An acceptor in a spherical valence band in an exchange field

The Luttinger parameters are γ₁ = 1 and γ₂ = γ₃ = 0.35. With spin-3/2 matrices J, in effective atomic units, H = 0.9375p² − 0.35(p·J)² − 0.2J_z − 1/r. Enclose E, the lowest level with F_z = L_z + J_z = 3/2 and even parity, in the 3D continuum.

Bounds are rounded outwards (lower ones down, upper ones up). Gaps and percentages come from the printed numbers.

The bands' inverse masses are 0.3 and 1.7. At p = 0 the states J_z = 3/2, 1/2, −1/2, −3/2 have energies −0.3, −0.1, 0.1 and 0.3, so the lowest edge is E₀ = −0.3. The kinetic energy is ½p·Gp for a 12×12 matrix G, whose symmetric choice has eigenvalues −0.4 (×4), 1.35 (×6) and 2.75 (×2). The momenta commute, so 0.7iε_abc J_c can be added to G_ab for free, which makes them 0.3 (×10) and 4.5 (×2).

The kinetic energy is at least 0.15p², and the sector's lowest Coulomb level has n = 1, so E ≥ −1/(2·0.3·1²) − 0.3 ≥ −1.9667. From above, the trial function e^(−λr) with nℓ, m, spin = 1s, 0, 3/2 has ⟨H⟩ = 0.5λ² − λ − 0.3, and λ = 1 gives E ≤ −0.8.

To prove E ≥ ε, show that H − ε has no negative eigenvalue. For a share t of the kinetic energy, write H − ε = [t(p² + λ²)/2 − 1/r] + W. The bracket is diagonal in the Sturmians, which are Coulomb functions with the common exponent λ and ⟨1/r⟩ = 1. Its entries are tλn − 1, with n = radial nodes + ℓ + 1, so only the first few are negative. W is a sum of squares ‖Xψ‖². Projecting each Xψ on a few Sturmians can only lower it, and leaves a finite matrix (Bazley–Fox).

Take t = 0.29, λ = 2.65 and ε = −1.3183, so that W = ½p·(G − 0.29)p + diag(0.0000375, 0.2000375, 0.4000375, 0.6000375). Drop the last term, which is positive. Let c₁ to c₁₀ be ψ's coefficients on (nℓ, m, spin) = (1s, 0, 3/2), (2s, 0, 3/2), (3s, 0, 3/2), (3d, 2, −1/2), (3d, 1, 1/2), (3d, 0, 3/2), (4s, 0, 3/2), (4d, 2, −1/2), (4d, 1, 1/2), (4d, 0, 3/2). The bracket is nonnegative on all others, and on these it gives
  −0.2315c₁² + 0.537c₂² + 1.3055c₃² + 1.3055c₄² + 1.3055c₅² + 1.3055c₆² + 2.074c₇² + 2.074c₈² + 2.074c₉² + 2.074c₁₀².
Projected on n ≤ 3, the term in p·(G − t)p adds
  0.8467(c₁ + (√2/3)c₂ − (√3/3)c₃ + 1.138c₄ − 1.138c₅ + (70√6/213)c₆ − (1/3)c₇ + 0.4648c₈ − 0.4648c₉ + 0.3286c₁₀)²
  + 0.9408(c₂ − (√2/2)c₇ + (70/71)c₈ − (70/71)c₉ + (35√2/71)c₁₀)²
  + 0.03158(c₄ − (70/141)c₅ + (35√2/141)c₆ + (√6/6)c₈ − 0.2027c₉ + 0.1433c₁₀)²
  + 0.02379(c₅ − 0.2346c₆ + (√6/6)c₉ − 0.09577c₁₀)²
  + 0.01854(c₆ + (√6/6)c₁₀)²
  + 0.02631(c₈ − (70/141)c₉ + (35√2/141)c₁₀)²
  + 0.01983(c₉ − 0.2346c₁₀)²
  + 0.01545(c₁₀)².
The sum has the diagonal 0.615, 1.67, 1.59, 2.43, 2.43, 1.88, 2.64, 3.20, 3.20, 2.65. Eliminating c₁₀ down to c₁ gives the pivots 2.65, 2.97, 2.71, 2.32, 1.82, 2.05, 1.79, 1.40, 0.957, 0.019. With no negative pivots, E ≥ −1.3183.

Now every square is projected on n ≤ N + 1 and ℓ ≤ max ℓ + 1. The upper bound is Rayleigh–Ritz's on n ≤ N, with its own λ, and both are checked in interval arithmetic.
N | max ℓ | functions | λ | t | lower | upper | gap/binding | seconds, given λ
1 | 0 | 1 | 2.6 | 0.29 | −1.30 | −0.80 | 0.57 | 0.08
2 | 1 | 2 | 2.5 | 0.298 | −1.235 | −0.80 | 0.49 | 0.09
3 | 2 | 6 | 2.4 | 0.298 | −1.201 | −1.152 | 0.056 | 0.2
5 | 4 | 18 | 2.4 | 0.298 | −1.1890 | −1.1771 | 0.013 | 0.2
7 | 5 | 34 | 2.4 | 0.298 | −1.1856 | −1.1807 | 0.0056 | 0.2
10 | 6 | 74 | 2.4 | 0.298 | −1.1839 | −1.18209 | 0.0021 | 0.2
14 | 7 | 122 | 2.4 | 0.298 | −1.18308 | −1.18242 | 7.5e-4 | 0.3
20 | 8 | 242 | 2.4 | 0.29 | −1.18277 | −1.182515 | 2.9e-4 | 0.5
28 | 10 | 442 | 2.4 | 0.29 | −1.182626 | −1.182529 | 1.1e-4 | 0.8
36 | 12 | 698 | 2.4 | 0.29 | −1.182580 | −1.182533 | 5.3e-5 | 2
The binding energy obeys 0.882533 ≤ E₀ − E ≤ 0.882580, and relative gaps use its lower end. The earlier lower bounds fall short of the best upper one by 89% (heaviest mass) and 15% (the worked projection).

Keeping only the lowest angular momenta, at N = 20 and the same λ, with t searched afresh:
max ℓ | its weight in ψ at N = 36 (uncertified) | lower | upper
0 | 0.8059 | −1.252 | −0.79
2 | 0.1939 | −1.18282 | −1.18190
4 | 1.7e-4 | −1.18275 | −1.182515
6 | 1.0e-8 | −1.18275 | −1.182515

The best Ritz function's moments (uncertified), with the first trial's in brackets, are ⟨1/r⟩ ≈ 1.84 (1.00), ⟨r⟩ ≈ 0.876 (1.50), ⟨p²⟩ ≈ 4.96 (1.00), ⟨J_z⟩ ≈ 1.30 (1.50) and ⟨J_z²⟩ ≈ 1.97 (2.25).

Varying the coefficient of −J_z:
coefficient of −J_z | E₀ | binding at least | at most
0 | 0 | 0.92847 | 0.92857
0.1 | −0.15 | 0.90376 | 0.90387
0.2 | −0.3 | 0.88253 | 0.88258
0.4 | −0.6 | 0.84767 | 0.84777
0.8 | −1.2 | 0.79770 | 0.79780

The sector's lowest level of H + gJ_z is concave in g, and its slope is the mean ⟨J_z⟩. So the chords between lower bounds at ±g and E ≤ −1.182533 enclose that mean.
g | lower at g | lower at −g | mean ≥ | ≤
0.06 | −1.104956 | −1.261177 | 1.292 | 1.311
0.006 | −1.174771 | −1.190398 | 1.293 | 1.311
0.0006 | −1.181798 | −1.183361 | 1.22 | 1.38